⁶⁰Cu in the p3/2–f5/2–p1/2 shell model with a quadrupole force

⁶⁰Cu is modelled as one proton and three neutrons outside an inert ⁵⁶Ni core, in the finite basis of the orbits 1p3/2, 0f5/2 and 1p1/2 at ε = 0, 0.8 and 1.1 MeV. They interact only through the force −0.05 MeV·(r₁r₂/b²)² P₂(cos θ₁₂) between distinct nucleons, for oscillator orbitals of length b. Bound the ground-state energy E, the lowest of 394 levels.

Bounds are rounded outwards (lower ones down, upper ones up). Gaps come from the printed numbers, and each set of other percentages is rounded to sum to 100%, counting any unlisted rest.

Diagonal elements of the interaction V, in MeV:
p3/2–p3/2, J = 0…3: −0.203, −0.041, 0.121, −0.041
p3/2–f5/2, J = 1…4: −0.174, 0.050, 0.101, −0.075 (T = 0) and −0.150, −0.004, 0.154, −0.041 (T = 1)
p3/2–p1/2, J = 1, 2: −0.203, −0.041 (T = 0) and 0.203, 0.041 (T = 1)
f5/2–f5/2, J = 0…5: −0.231, −0.152, −0.023, 0.096, 0.116, −0.083
f5/2–p1/2, J = 2, 3: 0.028, −0.140 (T = 0) and −0.028, 0.140 (T = 1)
p1/2–p1/2, J = 0, 1: 0, 0
Between J = 0 pairs in p3/2, f5/2, p1/2, V ≈ [−0.203, −0.049, −0.286; −0.049, −0.231, −0.242; −0.286, −0.242, 0].

Average over all determinants of protons (p3/2)¹, neutrons (p3/2)³. Pair counts times means of the unrounded V, isospin 0 then 1, are 1.875·(−0.041) + 4.125·0.068 for p3/2–p3/2. With Σε = 0, this centroid gives E ≤ 0.21.

H is the sum over 6 pairs of V + (ε₁ + ε₂)/3, whose lowest eigenvalues, with their (J, T), are at least −0.306 (0, 1), −0.240 (1, 0), −0.115 (1, 0) and −0.053 (3, 0). So E ≥ 6·(−0.306) ≥ −1.84. By Yang's bound one pair state holds at most 4·22/(2·24) = 11/6 pairs, so filling the multiplets gives E ≥ (11/2)·(−0.306) + (1/2)·(−0.240) ≥ −1.81.

Minimizing ⟨H⟩ over two-body density matrices that obey necessary conditions gives a lower bound. Coupled to good angular momentum, the matrix has 63 entries, with ⟨T²⟩ ≥ 2. D, Q and G require ⟨O†O⟩ ≥ 0 for O = aa, a†a† and a†a, and T1 and T2 require ⟨O†O + OO†⟩ ≥ 0 for a†a†a† and a†a†a, in blocks labelled by the rank and isospin of O. Where a row's optimum clearly violates a block not yet imposed, one is named. The last row gives up isospin averaging, to fix exactly Z = 1 valence proton.
conditions | blocks, largest size | E ≥ | gap | violated eigenvalue | time
D | 10, 5 | −1.84 | 583% | G(1, 0): −0.87 | 30 ms
DQ | 20, 5 | −1.84 | 583% | G(1, 0): −0.87 | 40 ms
DG | 22, 8 | −0.61 | 173% | T2(3/2, 1/2): −0.049 | 70 ms
DQG | 32, 8 | −0.61 | 173% | T2(3/2, 1/2): −0.049 | 0.1 s
+T1 | 45, 22 | −0.60 | 170% | T2(3/2, 1/2): −0.038 | 0.3 s
+T2 | 60, 66 | −0.54 | 150% | – | 2 s
+sharp Z | 64, 130 | −0.23 | 47% | – | 28 s
From above, Hartree–Fock (0.1 s) gives 0.12 and diagonalization (394 states, 20 ms) gives −0.09. So −0.23 ≤ E ≤ −0.09 MeV, with the lower bound from the +sharp Z row, whose own certificate isn't printed. Gaps to that upper bound are shares of 0.30 MeV, the trial state's gain below the centroid.

In the trial state, the DQG certificate's squares make up its gap of 0.52 MeV (G 73%, D 27%). Of its 12 G blocks, these matter most. Listed, from unrounded values, are the lowest eigenvalue at the DQ optimum, the MeV lost if the block is dropped, its squares' value in the trial state, and the main transitions in its leading square.
block | eigenvalue | loss | value | transitions
(1, 0) | −0.87 | 0.55 | 0.24 | 46% f5/2→f5/2, 29% p3/2→p3/2, 22% p1/2→p1/2
(3, 0) | −0.87 | 0.093 | 0.11 | 49% f5/2→p3/2, 46% p3/2→p3/2
(2, 0) | −0.36 | 0.032 | 0.02 | 70% f5/2→p3/2, 21% p1/2→p3/2

The orbits' occupations (uncertified), and the number of pairs in the fullest J = 0 isotriplet, with I the total spin:
optimum | p3/2 | f5/2 | p1/2 | pairs | ⟨I²⟩
DQ | 3.48 | 0.15 | 0.37 | 6.00 | −29.3
DQG | 3.60 | 0.18 | 0.23 | 1.74 | 0.6
+T1 | 3.54 | 0.21 | 0.24 | 1.71 | 0.6
+T2 | 3.62 | 0.15 | 0.23 | 1.75 | 0.2
Hartree–Fock | 3.92 | 0.04 | 0.04 | 0.72 | 8.0
diagonalization | 3.76 | 0.12 | 0.12 | 0.90 | 6.0

With ⟨H⟩ ≤ −0.09 added, the last rung proves that the lowest state has, on average, 2.79 to 3.92 nucleons in p3/2, 0.01 to 0.96 in f5/2 and 0.01 to 0.56 in p1/2. So p3/2 holds at least 0.08 fewer than the 4 of simple filling.